Mean-field theory and entanglement in a compass model in a field on an open chain of three sites

Each site has a spin ½ with Pauli matrices X, Y, Z, and a string is a product of these. Is the lowest energy of a product of single-site states also a lower bound on the lowest eigenvalue E₀?
  (a) H = −2Z₁Z₂ − 2X₂X₃ − Z₁ − Z₂ − Z₃
  (b) H = −Z₁Z₂ − X₂X₃ − X₁ − X₂ − X₃
  (c) H = −3Z₁Z₂ − 3X₂X₃ − X₁ − X₂ − X₃

Bounds are rounded outwards (lower ones down, upper ones up). Percentages come from the rounded numbers as printed.

(a) Such a product, with Bloch vectors (xᵢ, yᵢ, zᵢ), has the energy E = −2z₁z₂ − 2x₂x₃ − z₁ − z₂ − z₃. Each vector has length at most 1, so with one Lagrange multiplier for each site,
  L = 3z₁² + (7/2)(x₂² + z₂²) + (3/2)(x₃² + z₃²) ≤ 8,
and completing the squares gives
  2E + L + 89/39 = (1/6)(−4x₂ + 3x₃)² + (5/6)x₂² + (1/6)(3z₃ − 2)² + (1/3)(3z₁ − 2z₂ − 1)² + (1/78)(13z₂ − 10)².
So every product of single-site states, and every mixture of them, has E ≥ −(8 + 89/39)/2 = −401/78 ≥ −5.1411.

Now allow entanglement, and take the state (unnormalized, with Z = 1 on ↑):
  4|↑↑↑⟩ + |↑↓↓⟩ on sites 1, 2 and 3, with ⟨Z₁⟩ = 1, ⟨Z₂⟩ = ⟨Z₃⟩ = ⟨Z₁Z₂⟩ = 15/17, ⟨X₂X₃⟩ = 8/17
This gives ⟨H⟩ = −2·(15/17) − 2·(8/17) − 1 − 15/17 − 15/17 = −93/17 ≤ −5.4705. That is 6.4% deeper than the bound on products. So mean-field theory gives no lower bound, and every ground state is entangled.

On any set of mutually anticommuting strings P, Σ⟨P⟩² ≤ 1, because the operator Σ⟨P⟩P has the mean Σ⟨P⟩² and squares to that same number. These inequalities can be added with weights. The weighted sets
  1 × {Z₁}
  2 × {Z₁Z₂, X₂X₃}
  1 × {X₂X₃, Z₂}
  1 × {X₂X₃, Z₃}
add up to 2⟨Z₁Z₂⟩² + 4⟨X₂X₃⟩² + ⟨Z₁⟩² + ⟨Z₂⟩² + ⟨Z₃⟩² ≤ 5. By Cauchy–Schwarz, with each squared coupling divided by its coefficient in that sum,
  ⟨H⟩² ≤ 5·(4/2 + 4/4 + 1 + 1 + 1) = 30,
so all states have ⟨H⟩ ≥ −√30 ≥ −5.4773.

Hence −5.4773 ≤ E₀ ≤ −5.4705, a gap of 0.12% of the trial energy's depth below the spectrum's mean (at 0). Numerically (uncertified) E₀ ≈ −5.47214, so the lower bound has 76% of the slack.

(b) Here E = −z₁z₂ − x₂x₃ − x₁ − x₂ − x₃. With
  L = (x₁² + z₁²) + 2(x₂² + z₂²) + 2x₃² ≤ 5,
we have
  2E + L + 3 = (x₁ − 1)² + (z₁ − z₂)² + z₂² + (1/2)(2x₂ − x₃ − 1)² + (3/2)(x₃ − 1)².
So every product of single-site states has E ≥ −(5 + 3)/2 = −4.

Now allow entanglement, and take these blocks side by side:
  4|↑↑⟩ + 3|↑↓⟩ + 3|↓↑⟩ + 4|↓↓⟩ on sites 1 and 2, with ⟨X₁⟩ = ⟨X₂⟩ = 24/25, ⟨Z₁Z₂⟩ = 7/25
  |↑⟩ + |↓⟩ on site 3, with ⟨X₃⟩ = 1
A term's mean is the product of its parts' means in the blocks. This gives ⟨H⟩ = −7/25 − 24/25 − 24/25 − 24/25 − 1 = −4.16. That is 4.0% deeper than the bound on products, so the ground state is entangled.

The weighted sets
  1 × {Z₁Z₂, X₁}
  1 × {Z₁Z₂, X₂}
  1 × {X₃}
  1 × {Z₁Z₂, X₂X₃}
add up to 3⟨Z₁Z₂⟩² + ⟨X₂X₃⟩² + ⟨X₁⟩² + ⟨X₂⟩² + ⟨X₃⟩² ≤ 4. By Cauchy–Schwarz,
  ⟨H⟩² ≤ 4·(1/3 + 1 + 1 + 1 + 1) = 52/3,
so all states have ⟨H⟩ ≥ −2√39/3 ≥ −4.1634.

Hence −4.1634 ≤ E₀ ≤ −4.16, a gap of 0.082% of the trial energy's depth below the spectrum's mean (at 0). Numerically E₀ ≈ −4.16228, so the upper bound has 67% of the slack.

(c) Here E = −3z₁z₂ − 3x₂x₃ − x₁ − x₂ − x₃. With
  L = 2(x₁² + z₁²) + 5(x₂² + z₂²) + 4x₃² ≤ 11,
we have
  2E + L + 41/22 = (1/2)(2x₁ − 1)² + (1/2)(2z₁ − 3z₂)² + (1/2)z₂² + (1/4)(−3x₂ + 4x₃ − 1)² + (1/44)(11x₂ − 7)².
So every product of single-site states has E ≥ −(11 + 41/22)/2 = −283/44 ≥ −6.4319.

Now allow entanglement, and take these blocks side by side:
  7|↑↑⟩ + 4|↑↓⟩ + 4|↓↑⟩ + 7|↓↓⟩ on sites 1 and 2, with ⟨X₁⟩ = ⟨X₂⟩ = 56/65, ⟨Z₁Z₂⟩ = 33/65
  |↑⟩ + |↓⟩ on site 3, with ⟨X₃⟩ = 1
This gives ⟨H⟩ = −3·(33/65) − 3·(56/65) − 56/65 − 56/65 − 1 = −444/65 ≤ −6.8307. That is 6.2% deeper than the bound on products, so the ground state is entangled.

The weighted sets
  1 × {Z₁Z₂, X₁}
  1 × {Z₁Z₂, X₂}
  1 × {X₃}
  3 × {Z₁Z₂, X₂X₃}
add up to 5⟨Z₁Z₂⟩² + 3⟨X₂X₃⟩² + ⟨X₁⟩² + ⟨X₂⟩² + ⟨X₃⟩² ≤ 6. By Cauchy–Schwarz,
  ⟨H⟩² ≤ 6·(9/5 + 9/3 + 1 + 1 + 1) = 234/5,
so all states have ⟨H⟩ ≥ −6.8411.

Hence −6.8411 ≤ E₀ ≤ −6.8307, a gap of 0.15% of the trial energy's depth below the spectrum's mean (at 0). Numerically E₀ ≈ −6.8310, so the lower bound has 97% of the slack.